The order of the low levels of C₃¹⁶⁺ (isosceles triangle with apex angle 120°, R = 0.5 bohr)

Two electrons move in the continuum around fixed nuclei: C(1) and C(3) are each a distance R from C(2), at an angle of 120°, where R = 0.5. In atomic units Ĥ = h₁ + h₂ + 1/r₁₂, with h = −∇²/2 − 6/r_C(1) − 6/r_C(2) − 6/r_C(3). Energies omit the nuclear repulsion, 2·36/0.5 + 36/0.866 ≈ 185.57. The point group is C2v, with C(1) at (0, 0.43, −0.08), C(2) at (0, 0, 0.17) and C(3) at (0, −0.43, −0.08). Levels are numbered 1¹A₁, 2¹A₁, … in each sector. How much of their order can be proved?

Bounds are rounded outwards (lower ones down, upper ones up). Gaps come from the printed numbers.

The states of h below −8 are counted by the eigenvalues above 1 of its Birman–Schwinger kernel. Expanding that in 1950 Sturmians, with a bound on the rest, shows that eigenvalue number 29 is at most 0.975, so there are only 28: 12×a₁ + 7×b₂ + 6×b₁ + 3×a₂. Gaussian orbitals |i⟩ approximate those, and 3×b₁ + 3×b₂ + 5×a₁ + a₂ more allow for correlation. Bounds on their residuals prove h ≥ Σ eᵢ|i⟩⟨i| − 8(1 − P), where P projects on all 40. These are the main ones used below, with their radius about the centre of charge, their mean inverse distance from each kind of centre (which shows where they sit) and their e:

orbital | √⟨r²⟩ | ⟨1/r_C(1)⟩ | ⟨1/r_C(2)⟩ | e
1a₁ | 0.336 | 2.52 | 5.10 | −43.751
1b₂ | 0.484 | 3.78 | 2.14 | −36.484
2a₁ | 0.472 | 3.25 | 3.70 | −32.286
1b₁ | 0.542 | 1.75 | 2.27 | −22.814
3a₁ | 0.56 | 1.96 | 2.13 | −21.973
4a₁ | 0.75 | 1.52 | 1.80 | −18.061

Without repulsion a configuration has its bare energy, the sum of its e. A state with an electron outside P is only known to lie above −43.751 − 8 = −51.751, a ceiling on every bound from these orbitals. Bazley's projection restores part of the repulsion: by Cauchy–Schwarz, 1/r₁₂ is at least the operator that is (Q r₁₂ Q)⁻¹ on a set Q of configurations and 0 elsewhere, so that replacement lowers every level. Here Q holds all 1600 products, and the true Ĥ in the same space gives upper bounds (30 s). Each gap is relative to the level's distance below the one-electron ion at −43.729.

level | leading configuration (uncertified) | its bare energy | lower | upper | gap
1¹A₁ | (1a₁)² 99% | −43.751 − 43.751 = −87.502 | −84.594 | −84.363 | 0.57%
1³B₂ | 1a₁ 1b₂ over 99% | −43.751 − 36.484 = −80.235 | −78.521 | −78.453 | 0.20%
1¹B₂ | 1a₁ 1b₂ 99% | −43.751 − 36.484 = −80.235 | −77.621 | −77.429 | 0.57%
1³A₁ | 1a₁ 2a₁ over 99% | −43.751 − 32.286 = −76.037 | −74.141 | −74.053 | 0.29%
2¹A₁ | 1a₁ 2a₁ 89% | −43.751 − 32.286 = −76.037 | −73.322 | −73.030 | 1.0%
3¹A₁ | (1b₂)² 89% | −36.484 − 36.484 = −72.968 | −70.418 | −70.120 | 1.1%
2³B₂ | 1b₂ 2a₁ over 99% | −36.484 − 32.286 = −68.770 | −67.274 | −67.192 | 0.35%
2¹B₂ | 1b₂ 2a₁ 98% | −36.484 − 32.286 = −68.770 | −65.845 | −65.472 | 1.7%
1³B₁ | 1a₁ 1b₁ over 99% | −43.751 − 22.814 = −66.565 | −64.754 | −64.693 | 0.29%
1¹B₁ | 1a₁ 1b₁ 99% | −43.751 − 22.814 = −66.565 | −64.435 | −64.298 | 0.67%
2³A₁ | 1a₁ 3a₁ over 99% | −43.751 − 21.973 = −65.724 | −63.948 | −63.880 | 0.34%
4¹A₁ | 1a₁ 3a₁ 98% | −43.751 − 21.973 = −65.724 | −63.666 | −63.518 | 0.75%
5¹A₁ | (2a₁)² 96% | −32.286 − 32.286 = −64.572 | −62.277 | −61.995 | 1.5%
3³A₁ | 1a₁ 4a₁ over 99% | −43.751 − 18.061 = −61.812 | −60.367 | −60.316 | 0.31%

The same calculation puts every other level at −60.237 or above, so exactly 8·1 + 6·3 = 26 states lie lower, counting each level's spin and spatial degeneracy. The proved order is 1¹A₁ < 1³B₂ < 1¹B₂ < 1³A₁ < 2¹A₁ < 3¹A₁ < 2³B₂ < 2¹B₂ < 1³B₁ < 1¹B₁ < 2³A₁ < 4¹A₁ < 5¹A₁ < 3³A₁.

Separate Temple–Lehmann bounds with correlated Gaussians narrow 1¹A₁ to [−84.372042, −84.371888], 1³B₂ to [−78.455873, −78.455746], 1¹B₂ to [−77.436693, −77.436501], 2¹A₁ to [−73.04265, −73.04200] and 3¹A₁ to [−70.13339, −70.13239].

Where one configuration makes up at least half of both a triplet and a singlet of the same symmetry, the best of these enclosures test Hund's rule. The means are those of the pure configuration in each spin:

configuration | levels | ⟨r₁₂⟩ | ⟨1/r₁₂⟩ | singlet − triplet | lower level
1a₁ 1b₂ | 1³B₂, 1¹B₂ | 0.648, 0.454 | 1.75, 2.87 | [1.019053, 1.019372] | triplet
1a₁ 2a₁ | 1³A₁, 2¹A₁ | 0.578, 0.478 | 1.94, 3.25 | [1.01035, 1.09900] | triplet
1b₂ 2a₁ | 2³B₂, 2¹B₂ | 0.771, 0.439 | 1.52, 3.32 | [1.347, 1.802] | triplet
1a₁ 1b₁ | 1³B₁, 1¹B₁ | 0.623, 0.554 | 1.87, 2.32 | [0.258, 0.456] | triplet
1a₁ 3a₁ | 2³A₁, 4¹A₁ | 0.631, 0.582 | 1.84, 2.26 | [0.214, 0.430] | triplet